Anticommuting sets for ten Pauli strings on four qubits

Each site has a spin ½ with Pauli matrices X, Y, Z, and a string is a product of these. Enclose the lowest eigenvalue E₀ of
  (a) H = −Y₁ + Z₃ − Z₁Z₂ + Z₁Y₂ − Y₁Y₂ − X₁X₃ − X₁X₄ + X₂Z₃ + X₂Z₄ + Y₁Y₂Z₃
  (b) H = Y₁ − 2Z₃ − Z₁Z₂ + 2Z₁Y₂ − Y₁Y₂ + X₁X₃ − X₁X₄ − 2X₂Z₃ + X₂Z₄ − Y₁Y₂Z₃

Bounds are rounded outwards (lower ones down, upper ones up). Percentages come from the rounded numbers as printed.

(a) Giving each term its own lowest eigenvalue, E₀ ≥ −10. These terms anticommute:
  Y₁ with Z₁Z₂, Z₁Y₂, X₁X₃, X₁X₄
  Z₃ with X₁X₃
  Z₁Z₂ with Z₁Y₂, X₁X₃, X₁X₄, X₂Z₃, X₂Z₄
  Z₁Y₂ with Y₁Y₂, X₁X₃, X₁X₄, X₂Z₃, X₂Z₄, Y₁Y₂Z₃
  Y₁Y₂ with X₁X₃, X₁X₄, X₂Z₃, X₂Z₄
  X₁X₃ with X₂Z₃
  X₁X₄ with X₂Z₄, Y₁Y₂Z₃
  X₂Z₃ with Y₁Y₂Z₃
  X₂Z₄ with Y₁Y₂Z₃
A sum Σ aP of mutually anticommuting strings squares to Σ a², so it is at least −√(Σ a²). Splitting the terms into such groups,
  −Y₁ − Z₁Z₂ ≥ −√(1 + 1) = −√2
  Z₁Y₂ − Y₁Y₂ − X₁X₃ + X₂Z₃ ≥ −√(1 + 1 + 1 + 1) = −2
  Y₁Y₂Z₃ − X₁X₄ + X₂Z₄ ≥ −√(1 + 1 + 1) = −√3
  Z₃ ≥ −1
and E₀ ≥ −3 − √2 − √3 ≥ −6.1463.

Putting a = ⟨P⟩ gives Σ⟨P⟩² ≤ 1 on any such set. These inequalities can be added with weights, even where the sets overlap. The weighted sets
  2 × {Z₃, X₁X₃}
  3 × {Z₁Y₂, Y₁Y₂, X₁X₃, X₂Z₃}
  3 × {Y₁, Z₁Z₂, Z₁Y₂, X₁X₄}
  3 × {Z₁Y₂, X₁X₄, X₂Z₄, Y₁Y₂Z₃}
add up to 3⟨Y₁⟩² + 2⟨Z₃⟩² + 3⟨Z₁Z₂⟩² + 9⟨Z₁Y₂⟩² + 3⟨Y₁Y₂⟩² + 5⟨X₁X₃⟩² + 6⟨X₁X₄⟩² + 3⟨X₂Z₃⟩² + 3⟨X₂Z₄⟩² + 3⟨Y₁Y₂Z₃⟩² ≤ 11. By Cauchy–Schwarz, with each squared coupling divided by its coefficient in that sum,
  ⟨H⟩² ≤ 11·(1/3 + 1/2 + 1/3 + 1/9 + 1/3 + 1/5 + 1/6 + 1/3 + 1/3 + 1/3) = 1474/45,
so E₀ ≥ −5.7233.

For an upper bound, take these blocks side by side (unnormalized, with Z = 1 on ↑):
  |↑↑↑⟩ + (−6 − 2i)|↑↑↓⟩ + |↑↓↑⟩ + (−2 − 2i)|↑↓↓⟩ − |↓↑↑⟩ + (3 − 3i)|↓↑↓⟩ + 7|↓↓↓⟩ on sites 1, 2 and 3, with ⟨X₁⟩ = −27/59, ⟨Y₁⟩ = ⟨X₂⟩ = 38/59, ⟨Z₃⟩ = −56/59, ⟨X₁X₃⟩ = 16/59, ⟨Y₁Y₂⟩ = 41/59, ⟨Z₁Y₂⟩ = −13/59, ⟨Z₁Z₂⟩ = 31/59, ⟨X₂Z₃⟩ = −36/59, ⟨Y₁Y₂Z₃⟩ = −43/59
  |↑⟩ − 3|↓⟩ on site 4, with ⟨X₄⟩ = −3/5, ⟨Z₄⟩ = −4/5
A term's mean is the product of its parts' means in the blocks. This gives ⟨H⟩ = −38/59 − 56/59 − 31/59 − 13/59 − 41/59 − 16/59 − (−27/59)·(−3/5) − 36/59 + (38/59)·(−4/5) − 43/59 = −1603/295 ≤ −5.4338.

Hence −5.7233 ≤ E₀ ≤ −5.4338, a gap of 5.3% of the trial energy's depth below the spectrum's mean (at 0). Numerically (uncertified) E₀ ≈ −5.5390, so the lower bound has 64% of the slack. In the numerical ground state the sets have Σ⟨P⟩² ≈ 1.00, 0.98, 0.88, 0.98. Equality in the bound would need, among other things, ⟨Z₁Z₂⟩ ≈ 0.64, ⟨X₁X₃⟩ ≈ 0.38 and ⟨X₂Z₄⟩ ≈ −0.64, where that state has 0.49, 0.26 and −0.55.

(b) Term by term, E₀ ≥ −13. Grouping the terms,
  Y₁ − Z₁Z₂ ≥ −√(1 + 1) = −√2
  2Z₁Y₂ − Y₁Y₂ + X₁X₃ − 2X₂Z₃ ≥ −√(4 + 1 + 1 + 4) = −√10
  −Y₁Y₂Z₃ − X₁X₄ + X₂Z₄ ≥ −√(1 + 1 + 1) = −√3
  −2Z₃ ≥ −2
and E₀ ≥ −2 − √2 − √3 − √10 ≥ −8.3086.

The weighted sets
  4 × {Z₃, X₁X₃}
  1 × {Z₁Z₂, Z₁Y₂, X₁X₃, X₂Z₃}
  4 × {Z₁Y₂, Y₁Y₂, X₁X₃, X₂Z₃}
  1 × {Z₁Y₂, X₂Z₃, Y₁Y₂Z₃}
  3 × {Y₁, Z₁Z₂, Z₁Y₂, X₁X₄}
  3 × {Z₁Y₂, X₁X₄, X₂Z₄, Y₁Y₂Z₃}
add up to 3⟨Y₁⟩² + 4⟨Z₃⟩² + 4⟨Z₁Z₂⟩² + 12⟨Z₁Y₂⟩² + 4⟨Y₁Y₂⟩² + 9⟨X₁X₃⟩² + 6⟨X₁X₄⟩² + 6⟨X₂Z₃⟩² + 3⟨X₂Z₄⟩² + 4⟨Y₁Y₂Z₃⟩² ≤ 16. By Cauchy–Schwarz,
  ⟨H⟩² ≤ 16·(1/3 + 4/4 + 1/4 + 4/12 + 1/4 + 1/9 + 1/6 + 4/6 + 1/3 + 1/4) = 532/9,
so E₀ ≥ −7.6884.

For an upper bound, take these blocks side by side:
  7|↑↑↑⟩ + (3 − 3i)|↑↓↑⟩ + |↑↓↓⟩ + (−3 − 2i)|↓↑↑⟩ − |↓↑↓⟩ + (−6 − 3i)|↓↓↑⟩ on sites 1, 2 and 3, with ⟨X₁⟩ = −60/127, ⟨Y₁⟩ = −82/127, ⟨X₂⟩ = ⟨X₂Z₃⟩ = 90/127, ⟨Z₃⟩ = 123/127, ⟨X₁X₃⟩ = −26/127, ⟨Y₁Y₂⟩ = 76/127, ⟨Z₁Y₂⟩ = −36/127, ⟨Z₁Z₂⟩ = 61/127, ⟨Y₁Y₂Z₃⟩ = 80/127
  |↑⟩ − 3|↓⟩ on site 4, with ⟨X₄⟩ = −3/5, ⟨Z₄⟩ = −4/5
This gives ⟨H⟩ = −82/127 − 2·(123/127) − 61/127 + 2·(−36/127) − 76/127 − 26/127 − (−60/127)·(−3/5) − 2·(90/127) + (90/127)·(−4/5) − 80/127 = −931/127 ≤ −7.3307.

Hence −7.6884 ≤ E₀ ≤ −7.3307, a gap of 4.9% of the trial energy's depth below the spectrum's mean (at 0). Numerically E₀ ≈ −7.4927, so the lower bound has 55% of the slack. In the ground state the sets have Σ⟨P⟩² ≈ 1.00, 0.83, 0.98, 0.96, 0.90, 0.97. Equality in the bound would need, among other things, ⟨Z₁Z₂⟩ ≈ 0.52, ⟨Z₃⟩ ≈ 1.04 and ⟨X₁X₃⟩ ≈ −0.23, where that state has 0.38, 0.98 and −0.17.